Temple's bound with a proved gap for a 12-site piece of the triangular lattice in the Hubbard model

The sites, with one orbital each, lie on a triangular grid:

                     1   2
   3   4   5   6   7   8
 9  10      11  12

The 18 nearest-neighbour bonds are 1–2, 3–4–5–6–7–8, 9–10, 11–12, 1–7, 1–8, 2–8, 3–9, 3–10, 4–10, 5–11, 6–11, 6–12 and 7–12. The Hamiltonian is H = −t Σ hᵢⱼ + U Σ nᵢ↑nᵢ↓, where hᵢⱼ = Σσ (c†ᵢσ cⱼσ + h.c.) hops along a bond. Here t = 1 and U = 4, so energies are in units of t.

With three electrons and total spin 1/2, this finite lattice model has 572 multiplets, with energies E₀ ≤ E₁ ≤ …. We bound E₀ from both sides, using only products of the Hamiltonian with vectors.

Bounds are rounded outwards: lower ones (including Temple's ρ) down, and upper ones (the mean energies) up. Differences and percentages come from the printed numbers.

Temple's inequality says that a state with mean energy m and variance σ² gives E₀ ≥ m − σ²/(ρ − m), provided that m < ρ ≤ E₁. It follows from ⟨(H − E₀)(H − ρ)⟩ ≥ 0. A Ritz value for E₁ is an upper bound, so it can't serve as ρ. But the repulsion is positive, so no level Eⱼ falls as U grows, and at U = 0 all are known. The one-electron levels are −3.2172, −2.6460, −2.2423, −0.7518, 0, 0.5219, 1 (three times), 1.3353 and 2 (twice). Listing their occupations from the lowest up, the free doublets begin:

level | occupations | energy
E₀ | 21 | −9.0804
E₁ | 201 | −8.6767
E₂ | 12 | −8.5092
E₃–E₄ | 111 | −8.1055
E₅ | 102 | −7.7018

The free E₁ gives ρ = −8.677, but at U = 4 the best trial state has m = −8.6750239, which is above it. So start from E₂ ≥ −8.510 and raise U in steps, with the start and the steps planned from the numerical low spectrum up to the final U. Eⱼ ≥ x means that at most j levels lie below x, so finding i of them in a window under x leaves at most j − i below the window, there and at all larger U. Residuals verify each value to 10⁻⁴ (<0.01 s in all, without the planning).

U | known | eigenvalues found below that | conclusion
0.8 | E₂ ≥ −8.510 | −8.5146 | E₁ ≥ −8.515

So ρ = −8.515 is valid at U = 4. The trial states are Lanczos vectors grown from the free ground doublet, which has Σ⟨nᵢ↑nᵢ↓⟩ = 2×0.0088 + 0.0015 + 2×0.0024 + 0.0052 + 0.0113 + 0.0458 + 0.0422 + 0.0005 + 0.0169 + 0.0238 = 0.1696, and so m ≈ −9.0804 + 4×0.1696. The tridiagonal matrix begins with −8.40, 1.82, −3.93, −2.53, −0.94 on its diagonal and 1.50, 2.57, 2.85, 2.87 beside it. Lehmann's bound is Temple's for the vector of the same Krylov space that makes it highest. Widths are shares of the 0.273 that m gains in all.

Lanczos steps | m ≥ E₀ | σ² | ρ − m | Temple | width | Lehmann | width
0 | −8.402 | 2.25 | −0.113 | no bound | – | no bound | –
1 | −8.6179 | 0.134 | 0.1029 | −9.93 | 481% | −9.86 | 455%
2 | −8.650 | 0.0637 | 0.135 | −9.13 | 176% | −8.97 | 117%
3 | −8.6656 | 0.0297 | 0.1506 | −8.87 | 75% | −8.79 | 46%
4 | −8.670 | 0.0126 | 0.155 | −8.752 | 30% | −8.718 | 18%
6 | −8.6738 | 0.00353 | 0.1588 | −8.697 | 8.5% | −8.685 | 4.1%
8 | −8.6747 | 0.000575 | 0.1597 | −8.6784 | 1.4% | −8.6767 | 0.73%
10 | −8.67490 | 0.000230 | 0.15990 | −8.6764 | 0.55% | −8.67544 | 0.20%
12 | −8.674992 | 0.0001182 | 0.159992 | −8.67574 | 0.27% | −8.67521 | 0.080%
15 | −8.6750239 | 0.0000104 | 0.1600239 | −8.675089 | 0.024% | −8.675055 | 0.011%

Taking E₀ ≈ −8.6750239, after three steps the upper bound is off by 0.0094 and Temple's by 0.19. The inequality allows the admixed states to sit at ρ, 0.160 above E₀, while their typical excitation energy σ²/(m − E₀) is 0.0297/0.0094 ≈ 3.2. The numerical E₁ ≈ −8.244 in place of ρ would narrow Temple's last bracket by a factor of 2.69. Temple's last bound is −8.675089, and Lehmann's best gives −8.675055 ≤ E₀ ≤ −8.6750239. This doublet is nondegenerate, with the next at least 0.1600239 higher.